Ground state of 3 logarithmic charges on the interval (−1, 3) beside 3 fixed charges

3 classical unit charges move on the interval (−1, 3), with the pair energy −ln|x − x′|. Each also has the energy U(x) = −ln|x + 1| − (1/2) ln|x| − (1/2) ln|x − 3|, from a charge 1 fixed at −1, a charge 1/2 fixed at 0 and a charge 1/2 fixed at 3. Find the lowest energy E₀, and how many charges lie on each side of 0.

Bounds, including the cost of any other n, are rounded outwards (lower ones down, upper ones up). Gaps come from the printed bounds.

With the order fixed, and the number n of charges left of 0, every term is convex, so the energy lies above its tangent plane and a stationary point is that sector's minimum. Following Stieltjes, let y = Π(x − x_i). The force on x_i from the other mobile charges is y″/(2y′), and must equal U′ = −1/(x + 1) − (1/2)/x − (1/2)/(x − 3). So (x³ − 2x² − 3x)y″ + (4x² − 7x − 3)y′ vanishes at all 3 zeros of y, and is a multiple of y. The leading power fixes the factor as 18x + λ, with λ still free.

Moving 18xy to the left leaves a tridiagonal eigenvalue problem for λ:
1 ↦ −18x
x ↦ −14x² − 7x − 3
x² ↦ −8x³ − 18x² − 12x
x³ ↦ −33x³ − 27x²
The leading minors of λ minus this matrix, by the three-term recursion, are
λ
λ² + 7λ − 54
λ³ + 25λ² − 96λ − 972
λ⁴ + 58λ³ + 513λ² − 5652λ − 20412

The last has 4 real roots. Each gives a y with a different n, as isolating its zeros in interval arithmetic shows, so every sector is covered. Σx and E use the unrounded zeros.
λ | Σx | zeros | n | E, at least
−43.447 | −1.306 | −0.794, −0.42, −0.092 | 3 | 4.5693
−19.444 | 1.694 | −0.685, −0.185, 2.564 | 2 | −1.6618
−3.045 | 3.744 | −0.491, 1.541, 2.695 | 1 | −4.151761
7.936 | 5.117 | 0.58, 1.792, 2.745 | 0 | −4.0985
Each sector attains its E, so −4.151761 ≤ E₀ ≤ −4.151760, with n = 1. Any other n costs at least 0.053 more. For n = 1, y ≈ x³ − 3.744x² + 2.071x + 2.041.

Cluster bounds, for comparison. Averaging over all subsets of m charges, E is 6/(m(m − 1)) times the mean energy of a subset in the weaker field tU, with t = (m − 1)/2. The same equation gives a subset's minimum. The last column is the gap per pair, relative to the unit coupling.
m | t | best positions | minimum | factor | lower bound | gap
2 | 1/2 | 0.735, 2.666 | −1.68151 | 3 | −5.045 | 30%